The ground-state spin of Mn₁₂Fe₂ as a 14-site fragment of the body-centred cubic lattice

Sites 1, 2, 3, 5…10, 12, 13, 14 are Mn³⁺ (s = 2); sites 4, 11 are Fe³⁺ (s = 5/2). H = Σ J Sᵢ·Sⱼ over 25 bonds (model values, cm⁻¹):
J = 20 on 1–4, 2–4, 3–4, 4–8, 4–9, 4–10, 4–11, 5–11, 6–11, 7–11, 11–12, 11–13, 11–14
J = −4 on 1–5, 2–6, 3–5, 3–6, 3–7, 5–9, 6–10, 8–12, 9–12, 9–13, 10–12, 10–14
Without diagonalizing, which total spin from 0 to 29 has the least energy E(S)? M is the total Sᶻ.

Bounds, including those in the coupled state's steps, are rounded outwards (lower ones down, upper ones up). Differences and the percentage come from the printed bounds.

Lieb–Mattis fails on the loop 1–4–11–5–1, with its 3 antiferromagnetic bonds. A best collinear state turns 4, 11 down and frustrates 4–11, for an energy −1517 + 2×125 = −1267 and |M| = 19.

S(A) sums the spins on the sites A, and a ⊗ b → c gives the sizes of two spins and of their sum. In a coupled state Sᵢ acts as gᵢS(A) (projection theorem), with g = 1 at first. Joining A to B adds the energy K times the product S(A)·S(B), where K = Σ J gᵢgⱼ over the bonds between them:
  Align S(1,2,3,8,9,10) to 12: g = 1/6.
  Align S(5,6,7,12,13,14) to 12: g = 1/6.
  S(1,2,3,8,9,10) with S₄, 12 ⊗ 5/2 → 19/2: product (99.75 − 156 − 8.75)/2 = −32.5, K = 6×20×(1/6) = 20, energy −650; g scales by (156 − 32.5)/99.75 = 26/21 and −5/21.
  S(5,6,7,12,13,14) with S₁₁, 12 ⊗ 5/2 → 19/2: product (99.75 − 156 − 8.75)/2 = −32.5, K = 6×20×(1/6) = 20, energy −650; g scales by (156 − 32.5)/99.75 = 26/21 and −5/21.
  S(1,2,3,4,8,9,10) with S(5,6,7,11,12,13,14), 19/2 ⊗ 19/2 → 19: product (380 − 99.75 − 99.75)/2 = 90.25, K = −12×4×(13/63)×(13/63) + 20×(−5/21)×(−5/21) = −172/189, energy < −82.1.
So min E ≤ −2×650 − 82.1 = −1382.1, with S = 19. A matrix-product state certifies E(19) ≤ −1389.7. Any sector with a lower bound above that is out.

Split H − 210M into solvable pieces, whose minima add up to a lower bound. M′ is a piece's own M:
  −4 S₁·S₅ is least at 2 ⊗ 2 → 4: 4×(−4) = −16; likewise S₂·S₆, S₃·S₇, S₈·S₁₂, S₉·S₁₃ and S₁₀·S₁₄
  −4 S₃·S₅ is least at 2 ⊗ 2 → 4: 4×(−4) = −16; likewise S₃·S₆, S₅·S₉, S₆·S₁₀, S₉·S₁₂ and S₁₀·S₁₂
  20 S₄·S₁₁ is least at 5/2 ⊗ 5/2 → 0: 20×(−8.75) = −175
  20 S₄·S(1,2,3,8,9,10) − 210M′ is least at 5/2 ⊗ 12 → 19/2: 20×(−32.5) − 210×(19/2) = −2645; likewise S₁₁·S(5,6,7,12,13,14)
The pieces' fields total 210 on every site. The sum is −6×16 − 6×16 − 175 − 2×2645 = −5657, so at M = S, E(S) ≥ −5657 + 210S. That reaches −1389.7 at S ≈ 20.32, and excludes S ≥ 21.

A moment bound minimizes ⟨H⟩ requiring only ⟨O†O⟩ ≥ 0 for spin polynomials O of a given degree (at degree 3, scalars and vectors on connected sites), and that S² acts as S(S+1) in the moments used. Optimality adds two facts about a sector's lowest state: ⟨[H, Sᵢ·Sⱼ×Sₖ]⟩ = 0, and ⟨[O, [H, O]]⟩ ≥ 0 for O = Σ c Sᵢ·Sⱼ. Certified bounds on E(S) (costs are for S = 19), with a dash where one wasn't run:
S | multiplets | degree 1 (15 moments, <0.1 s) ≥ | degree 2 (444, 0.5 s) ≥ | + optimality (444, 0.9 s) ≥ | + degree 3 (2935, 19 s) ≥ | trial ≤
0 | 1.0×10⁷ | −1626.0 | −1222.9 | – | – | –
1 | 2.9×10⁷ | −1627.5 | −1224.4 | – | – | –
2 | 4.6×10⁷ | −1630.5 | −1227.5 | – | – | –
3 | 5.8×10⁷ | −1635.0 | −1232.0 | – | – | –
4 | 6.6×10⁷ | −1640.9 | −1237.8 | – | – | –
5 | 6.9×10⁷ | −1648.2 | −1244.9 | – | – | –
6 | 6.8×10⁷ | −1656.7 | −1253.2 | – | – | –
7 | 6.3×10⁷ | −1666.5 | −1262.6 | – | – | –
8 | 5.5×10⁷ | −1677.3 | −1273.0 | – | – | –
9 | 4.6×10⁷ | −1689.2 | −1284.1 | – | – | –
10 | 3.7×10⁷ | −1701.9 | −1295.9 | – | – | –
11 | 2.8×10⁷ | −1715.4 | −1308.1 | – | – | –
12 | 2.0×10⁷ | −1729.4 | −1320.5 | – | – | –
13 | 1.4×10⁷ | −1743.9 | −1332.9 | – | – | –
14 | 9,488,571 | −1758.6 | −1345.0 | – | – | –
15 | 6,009,731 | −1773.3 | −1356.8 | – | – | –
16 | 3,620,111 | −1787.9 | −1367.8 | – | – | –
17 | 2,068,691 | −1802.1 | −1377.7 | – | – | –
18 | 1,117,816 | −1815.6 | −1386.1 | −1385.5 | −1382.9 | −1382.7
19 | 568,816 | −1828.2 | −1390.6 | −1390.5 | −1389.8 | −1389.7
20 | 271,180 | −1839.3 | −1279.6 | −1279.5 | −1277.7 | −1277.5
The spins not listed are already excluded.

Degree 1 removes none; degree 2 removes S = 0 to 18 and 20. E(19) is enclosed to 0.1 cm⁻¹ (0.0072% of 1389.7). So the ground state has S = 19, as the collinear state suggests. The lowest level of another spin lies between −1382.9 + 1389.7 = 6.8 and −1382.7 + 1389.8 = 7.1 cm⁻¹ higher.

Uncertified mean ⟨Sᶻᵢ⟩ at M = S = 19 in the last relaxation (trial state in brackets): 1.93 (1.93) on {1,2,7,8,13,14}, 1.94 (1.94) on {3,5,6,9,10,12}, −2.12 (−2.12) on {4,11}. Over all sites they add up to M, apart from rounding.